Eight spin-½ electrons on Haldane's sphere at 2l = 12 with softened Coulomb repulsion in the n = 1 level, total spin 2

N = 8 spin-½ electrons share the 13 orbitals of one Landau level on a sphere, a finite shell with l = 6. That is the value 2l = 2 N − 4 of the Haldane–Rezayi ν = 1/2 state. With n_m the number of pairs of angular momentum 2l − m (spin triplets for odd m, singlets otherwise), and Haldane's pseudopotentials V_m as coefficients,
H = 0.2751 n₀ + 0.2615 n₁ + 0.25 n₂ + 0.24 n₃ + 0.2313 n₄ + 0.224 n₅ + 0.2179 n₆ + 0.2128 n₇ + 0.2088 n₈ + 0.2057 n₉ + 0.2035 n₁₀ + 0.202 n₁₁ + 0.2012 n₁₂.
These are the rounded values for 1/√(r² + 9) (in units of e²/εℓ) in the n = 1 Landau level, with r the chord in magnetic lengths ℓ and radius √5. There is no neutralizing background. Bound the lowest energy E with total spin S = 2.

Bounds are rounded outwards (lower ones down, upper ones up), and the certificate's constant down. Gaps come from the printed numbers.

The 13 numbers n_m ≥ 0 sum to 28, of which S(S + 1)/2 + 3N(N − 2)/8 = 21 are triplets. Spread evenly over the pair states they give 6.6242, the mean energy of all 111,540 states with S = S_z = 2. The best S = 2 vector in 6,030 occupation states (2 s) gives E ≤ 6.5064. Gaps to the upper bound are given as shares of the 0.1178 gained below that mean.

Minimizing ⟨H⟩ over mean n_m, under conditions that every state obeys, bounds E from below. The rank-k density multipole has the square G_k = 8 + 2 Σ R_k(m) n_m ≥ 0, where the 6j symbol in R_k(m) = 13(−1)^m{6 6 12−m; 6 6 k} makes it a polynomial in x = (12 − m)(13 − m)/84 − 1: R₁ = x, R₂ = (84 x² + x − 28)/55. The spin density gives G′_k = 24 + 2 (Σ_triplet − 3 Σ_singlet) R_k n_m ≥ 0.
With G₁ alone, the minimum 6.4812 has n₃ = 168/17, n₄ = 7 and n₅ = 189/17, where R₁ ≈ 0.071, −0.143, −0.333 and G₁ = 0.
With G₁ and G₂ alone, the minimum 6.5033 has n₁ ≈ 7.46, n₄ = 7, n₅ ≈ 4.68 and n₇ ≈ 8.87, where R₂ ≈ 0, −0.481, −0.345, 0.110 and G₁ = G₂ = 0.
With G₁, …, G₄ alone, the minimum 6.5034 has n₁ ≈ 7.41, n₄ = 413/62, n₅ ≈ 5.79, n₇ ≈ 7.80 and n₁₂ = 21/62, where R₄ ≈ −0.485, 0.351, 0.065, −0.443, 1.000 and G₁ = G₂ = G₄ = 0.
Each row gives the bound, and the multipole that its minimum violates most (relative to its constant term), both from unrounded n_m.
conditions | E ≥ | gap | worst multipole | time
G_k, k ≤ 1 | 6.4812 | 21% | G₂ = −16 | <1 ms
G_k, k ≤ 2 | 6.5033 | 2.6% | G′₄ = −5.2 | 1 ms
G_k, k ≤ 3 | 6.5033 | 2.6% | G′₄ = −5.2 | 1 ms
G_k, k ≤ 4 | 6.5034 | 2.5% | G′₄ = −5.4 | 2 ms
G_k, k ≤ 5 | 6.5034 | 2.5% | G′₄ = −5.2 | 2 ms
all G_k, G′_k | 6.5035 | 2.5% | all ≥ 0 | 6 ms
Onsager's choice, subtracting the potential's own multipole expansion, gives 6.5023 (gap 3.5%).

A rounded certificate for the full linear program subtracts
0.02021 G₁ + 0.00151 G₂ + 0.00009 G₄ + 0.00004 G₅ + 0.00001 G′₄ + 0.00003 (triplets − 21)
from H, leaving the constant −0.174410 and pair energies ≥ 0.238492. So E ≥ 28·0.238492 − 0.174410 ≥ 6.5033. The best trial state's excess of 0.0031 over that sits, by unrounded values, in G₂ (48%), G₄ (20%), G₅ (9%), G′₄ (7%), n₂ (5%) and n₆ (3%), with the other 8% in smaller terms. The unrounded certificate, which isn't printed, proves the stronger 6.5035.

For cubic O, O†O + OO† has no three-body part, so it constrains the n_m too. Its positivity for O = a†a†a† (T1: 30 blocks up to 4×4, 60 ms) leaves the bound as it is. Adding O = a†a†a (T2: 36 blocks up to 13×13, 0.1 s) gives 6.5053 (gap 0.93%). In all, 6.5053 ≤ E ≤ 6.5064, with the lower bound from the run with T2, whose own certificate isn't printed.

The mean n_m for m ≤ 9 at each optimum, and the structure factor from all the unrounded n_m (uncertified):
m | x | spread evenly | linear program | + T1, T2 | best trial
0 | 0.86 | 1.92 | 0 | 0.00 | 0.04
1 | 0.57 | 6.19 | 7.29 | 5.42 | 4.64
2 | 0.31 | 1.62 | 0 | 1.87 | 2.79
3 | 0.07 | 5.12 | 0.50 | 4.45 | 5.55
4 | −0.14 | 1.31 | 6.36 | 2.72 | 1.94
5 | −0.33 | 4.04 | 5.87 | 5.32 | 4.69
6 | −0.50 | 1.00 | 0 | 1.31 | 1.22
7 | −0.64 | 2.96 | 6.74 | 3.53 | 3.15
8 | −0.76 | 0.69 | 0.64 | 0.87 | 0.66
9 | −0.86 | 1.88 | 0.60 | 1.70 | 2.06
G_k/8 for k = 1, …, 12, linear program: 0, 0, 1.68, 0, 0, 0.37, 0.83, 1.72, 1.25, 0.28, 0.31, 0.81.
+ T1, T2: 0.00, 0.06, 0.95, 0.61, 0.56, 0.73, 0.82, 0.92, 0.69, 0.66, 0.63, 0.72.
Best trial: 0.00, 0.12, 0.64, 0.84, 0.83, 0.83, 0.81, 0.73, 0.69, 0.68, 0.67, 0.62.

The same conditions, spin by spin:
S | E ≥ | E ≤
0 | 6.5053 | 6.5067
1 | 6.5053 | 6.5070
2 | 6.5053 | 6.5064
3 | 6.5053 | 6.5074
4 | 6.5054 | 6.5064
No spin is excluded for the ground state. A Zeeman term −B S_z forces S = 4 when B > 0.0011.